The fourth light-hole miniband of a GaAs/AlGaAs superlattice with eight layers in 34 nm

At zero in-plane momentum, a light hole's envelope u(z) has H = −(d/dz) p (d/dz) + V, with p = (38.1/m) meV nm² for a relative mass m. These model layers repeat without end:

layer | material | d (nm) | V (meV) | m
1 | Al0.3Ga0.7As | 2 | 150 | 0.12
2 | GaAs | 10 | 0 | 0.09
3 | Al0.2Ga0.8As | 1.5 | 100 | 0.11
4 | GaAs | 6 | 0 | 0.09
5 | Al0.1Ga0.9As | 3 | 50 | 0.1
6 | Al0.3Ga0.7As | 2 | 150 | 0.12
7 | GaAs | 6 | 0 | 0.09
8 | Al0.1Ga0.9As | 3.5 | 50 | 0.1

Enclose miniband 4 for all Bloch vectors, in meV.

All bounds are rounded outwards (lower ones down, upper ones up). Widths, gaps and percentages come from the printed bounds.

A free (Neumann) cut lets u jump, so it can only lower the levels. A hard (Dirichlet) one forces u = 0, and can only raise them. Neither leaves any dependence on the Bloch vector. Cutting all eight interfaces leaves boxes with levels V + p(jπ/d)², from j = 0 if free and j = 1 if hard. Here p ≈ 317.5, 423.3, 346.4, 423.3, 381.0, 317.5, 423.3, 381.0 and pπ²/d² ≈ 783.4, 41.78, 1519, 116.1, 417.8, 783.4, 116.1, 307.0. Rounded outwards, the free levels start 0, 0, 0, 41, 50 and the hard ones 42, 117, 117, 168, 357.

Cutting through the middles of layers 1, 3 and 6 leaves three wells.

between layers | lowest free levels ≥ | lowest hard levels ≤
1 and 3 | 12.6, 60.8, 156.8 | 29.0, 116.2, 262.9
3 and 6 | 21.8, 91.2 | 43.9, 159.4
6 and 1 | 27.2, 93.6 | 40.5, 143.3

Sorted, these put miniband 4 in [60.8, 116.2] and miniband 5 above 91.2, which doesn't separate them.

Each level is certified by a count. A layer's solution with end values u and w gives ⟨H − E⟩ = a(u² + w²) − 2buw, where q = √(|E − V|/p), a = pq cot qd and b = pq/sin qd (hyperbolic if E < V). Adding these forms gives an exact Schur complement, a cyclic matrix in which neighbouring interfaces couple by −b (the last by +b if u is antiperiodic). So the levels below E number Σ ⌊qd/π⌋, over layers with E > V, plus that matrix's negative pivots (Wittrick–Williams).

By Floquet theory the bottom of miniband 4 is the fourth antiperiodic level. At E = 76.3, with p and q unrounded in the later columns:

layer | E − V | q | qd | a | b
1 | −73.7 | 0.4818 | 0.964 | 205.09 | 136.61
2 | 76.3 | 0.4245 | 4.245 | 90.61 | −201.27
3 | −23.7 | 0.2616 | 0.392 | 242.64 | 225.09
4 | 76.3 | 0.4245 | 2.547 | −265.92 | 320.96
5 | 26.3 | 0.2627 | 0.788 | 99.54 | 141.17
6 | −73.7 | 0.4818 | 0.964 | 205.09 | 136.61
7 | 76.3 | 0.4245 | 2.547 | −265.92 | 320.96
8 | 26.3 | 0.2627 | 0.920 | 76.29 | 125.86

From the interface before layer 1, the diagonal is 281.38, 295.70, 333.25, −23.28, −166.38, 304.63, −60.83, −189.63 and the corner entry 125.86. These rounded entries have pivots 281, 229, 157, −347, 131, 152, −183, 4.3, of the same signs as the exact ones, so the count is 1 + 2 = 3 and the bottom is above 76.3.

The top of miniband 4 is the fourth periodic level. At E = 80:

layer | E − V | q | qd | a | b
1 | −70 | 0.4695 | 0.939 | 202.885 | 137.613
2 | 80 | 0.4347 | 4.347 | 70.374 | −197.026
3 | −20 | 0.2403 | 0.360 | 240.824 | 225.984
4 | 80 | 0.4347 | 2.608 | −311.719 | 361.988
5 | 30 | 0.2806 | 0.842 | 95.480 | 143.340
6 | −70 | 0.4695 | 0.939 | 202.885 | 137.613
7 | 80 | 0.4347 | 2.608 | −311.719 | 361.988
8 | 30 | 0.2806 | 0.982 | 71.378 | 128.549

From the interface before layer 1, the diagonal is 274.263, 273.259, 311.198, −70.895, −216.239, 298.365, −108.834, −240.341 and the corner entry −128.549. These rounded entries have pivots 274, 204, 121, −493, 49.8, −114, 56.7, −21.9, of the same signs as the exact ones, so the count is 1 + 3 = 4 and the top is below 80.

Bisecting on the same count gives the levels for each choice of cut:

cut at | bottom ≥ | top ≤ | excess over the last row's width | time
every interface | 41 | 168 | 3360% | –
every barrier | 60.8 | 116.2 | 1410% | 0.8 s
middle of layer 1 only | 72.8 | 87.4 | 298% | 0.1 s on average
middle of layer 2 only | 39.4 | 80.8 | 1028% | –
middle of layer 3 only | 67.6 | 93.6 | 608% | –
middle of layer 4 only | 39.5 | 92.4 | 1341% | –
middle of layer 5 only | 75.15 | 84.87 | 165% | –
middle of layer 6 only | 75.99 | 80.17 | 14% | –
middle of layer 7 only | 42.9 | 95.4 | 1331% | –
middle of layer 8 only | 74.61 | 80.47 | 60% | –
no cut | 76.32 | 79.99 | – | 0.1 s

The free cut in layer 3 loses about 8.7 at the bottom. Adding γu² just after it and subtracting γu² just before it changes nothing in the uncut crystal, but makes the bound 73.32 at γ = −55, 76.32 at γ = −110 and 62.64 at γ = −220 meV nm. These γ are chosen from the uncut crystal's edge state, as about half, once and twice its p(du/dz)/u ≈ −109 there.

With no cut, the bottom is also at most 76.33 and the top at least 79.98, so the width lies in [3.65, 3.67]. Miniband 3 ends in [37.75, 37.76], so the gap below lies in [38.56, 38.58]. Miniband 5 starts in [102.96, 102.97], so the gap above lies in [22.97, 22.99].